Ground state of 27 particles with the logarithmic repulsion −ln r on a prolate spheroid

27 identical classical particles lie on the spheroid ρ² + (z/3)² = 1 (ρ is the distance from the z axis). Each of the 351 pairs adds v = −ln r, with r the straight-line distance. Enclose the lowest energy E₀ over all configurations.

Bounds are rounded outwards (lower ones down, upper ones up). Gaps come from the printed bounds.

The tangent in r² at r = 4.32 gives v ≥ −0.96326 − 0.026792r² (rounded outwards). All points lie in a ball of squared radius 9, so Σ_pairs r² ≤ 6561, and E₀ ≥ −514. A regular 27-gon at ρ = 1 has the distances 0.232, 0.461, 0.684, 0.898, 1.099, 1.286, 1.455, 1.604, 1.732, 1.836, 1.916, 1.97, 1.997. Unrounded, they give v = 1.46, 0.774, 0.380, 0.108, −0.0944, −0.251, −0.375, −0.473, −0.549, −0.608, −0.650, −0.678, −0.691, so E₀ ≤ −44.

The best of 600 numerical descents (point group C2), with its particles grouped by place on the meridian, and with distances and energies from the unrounded positions:
particles | ρ | z | azimuths φ (°) | nearest r | Σv within
3 | 0.11 to 0.3 | 2.86 to 2.98 | 0 125 228 | 0.34 to 0.39 | 2.87
2 | 0.45 to 0.49 | 2.61 to 2.67 | 35 300 | 0.48 to 0.56 | 0.35
1 | 0.599 | 2.403 | 195 | 0.656 | 0
1 | 0.699 | 2.146 | 104 | 0.839 | 0
2 | 0.78 to 0.82 | 1.72 to 1.88 | 0 261 | 0.93 to 1.04 | −0.20
1 | 0.9 | 1.307 | 167 | 1.192 | 0
1 | 0.941 | 1.016 | 65 | 1.273 | 0
1 | 0.971 | 0.712 | 323 | 1.308 | 0
1 | 0.994 | 0.339 | 229 | 1.385 | 0
1 | 1 | 0 | 128 | 1.435 | 0
1 | 0.994 | −0.339 | 26 | 1.385 | 0
1 | 0.971 | −0.712 | 293 | 1.308 | 0
1 | 0.941 | −1.016 | 191 | 1.273 | 0
1 | 0.9 | −1.307 | 89 | 1.192 | 0
2 | 0.78 to 0.82 | −1.88 to −1.72 | 256 355 | 0.93 to 1.04 | −0.20
1 | 0.699 | −2.146 | 152 | 0.839 | 0
1 | 0.599 | −2.403 | 61 | 0.656 | 0
2 | 0.45 to 0.49 | −2.67 to −2.61 | 221 316 | 0.48 to 0.56 | 0.35
3 | 0.11 to 0.3 | −2.98 to −2.86 | 28 131 256 | 0.34 to 0.39 | 2.87
Pairs between rows add −305.53. The total, verified and rounded up, gives E₀ ≤ −299.4.

Let K(x, x′) = Σ_m K_m(s, s′) cos m(φ − φ′), s being the place on the meridian. If each K_m is a positive semidefinite form in a few functions of s, then Σ_ij K, with i = j included, is a sum of squares. Subtracting it and sharing the one-body terms among the pairs gives E₀ ≥ 351 min [v − 2K(x, x′) + W(x) + W(x′)] with W = −K(x, x)/26. With functions adapted to the trial configuration above, a semidefinite program picks K at sampled positions, and the minimum is then bounded rigorously on small cells that cover all positions. Its dual, the relaxed optimum, is a pair distribution that no configuration need have. The table gives its (uncertified) particle count and mean z in zones cut midway between the rows above, omitting zones with under 0.01 and merging neighbours whose means nearly coincide. Gaps are relative to 27a|v′(a)| = 27.0, with a = 0.839 the median nearest distance.
functions for m = 0, 1, … | relaxed optimum | lower bound | gap | seconds
7 4 | 4.59 at 2.95, 1.22 at 2.61, 0.41 at 2.4, 0.78 at 2.21, 1.92 at 1.76, 1.5 at 1.31, 1.06 at 1.08, 0.04 at 0.68, 1.14 at 0.21, 1.69 at −0.02, 1.16 at −0.22, 0.05 at −0.7, 1.08 at −1.11, 1.68 at −1.36, 1.47 at −1.71, 1.33 at −2.23, 1.02 at −2.56, 4.86 at −2.94 | −314.1 | 54% | 5.3
9 6 4 1 | 3.89 at 2.96, 1.51 at 2.66, 0.38 at 2.41, 0.8 at 2.08, 2.92 at 1.86, 0.3 at 1.37, 0.9 at 1.08, 1.66 at 0.68, 1.02 at 0.29, 0.16 at 0.04, 1.09 at −0.26, 1.63 at −0.67, 0.92 at −1.08, 0.45 at −1.41, 2.73 at −1.87, 0.89 at −2.09, 0.58 at −2.46, 1.14 at −2.68, 4.03 at −2.95 | −305.8 | 24% | 6.1
12 10 8 5 2 | 2.9 at 2.99, 1.95 at 2.62, 1.31 at 2.41, 1.2 at 2.21, 1.65 at 1.74, 1.02 at 1.36, 1.15 at 1, 0.76 at 0.67, 1.44 at 0.33, 0.28 at −0.02, 1.4 at −0.33, 0.76 at −0.66, 1.21 at −1.01, 0.87 at −1.35, 1.77 at −1.73, 1.18 at −2.22, 1.37 at −2.41, 1.86 at −2.62, 2.92 at −3 | −302.0 | 9.6% | 9.4
13 12 12 12 9 6 3 | 2.72 at 2.98, 2.1 at 2.65, 1.37 at 2.43, 1.12 at 2.15, 1.25 at 1.79, 1.45 at 1.37, 1.21 at 1.04, 0.59 at 0.74, 1.08 at 0.33, 1.23 at ≈0, 1.08 at −0.33, 0.6 at −0.74, 1.2 at −1.04, 1.41 at −1.37, 1.24 at −1.78, 1.18 at −2.14, 1.3 at −2.43, 2.16 at −2.65, 2.71 at −2.98 | −301.0 | 5.9% | 16
13 12 12 12 11 8 6 2 | 2.72 at 2.98, 2.23 at 2.64, 1.21 at 2.42, 1.18 at 2.14, 1.22 at 1.79, 1.41 at 1.38, 1.23 at 1.05, 0.62 at 0.73, 1.02 at 0.33, 1.31 at ≈0, 1.03 at −0.34, 0.66 at −0.74, 1.2 at −1.06, 1.33 at −1.37, 1.25 at −1.77, 1.24 at −2.14, 1.2 at −2.43, 2.23 at −2.64, 2.71 at −2.98 | −301.0 | 5.9% | 9.8

Of the best kernel's gap of 1.6 (with shares from unrounded values), 14% is the trial's Σ_ij K, led by m = 0 (13%). Passing from sampled positions to whole cells loses 10%, and the rest is pairs above the minimum.

The number n of particles with |z| < 3 cos(15π/32) ≈ 0.294 is 1 in the trial and 1.81 in the best kernel's relaxed optimum. Adding up the table's zones by their means would give 1.31, but the cut runs through a zone. Once n is fixed, pairs with two, one or no particles there can have separate minima. For n = 1 a new kernel gives 26 × (−0.8572) + 325 × (−0.8574) ≥ −301.0. One more kernel is made for n = 0 and one for n = 2 to 27 together (33 s in all), and each n takes the best bound from any kernel, the earlier ones included:
n | E, at least
0 | −300.9
1 to 2 | −301.0
3 to 21 | −300.9
22 to 27 | −300.8
No value of n is ruled out. In all, −301.0 ≤ E₀ ≤ −299.4, a gap of 5.9% against the tangent's 795%.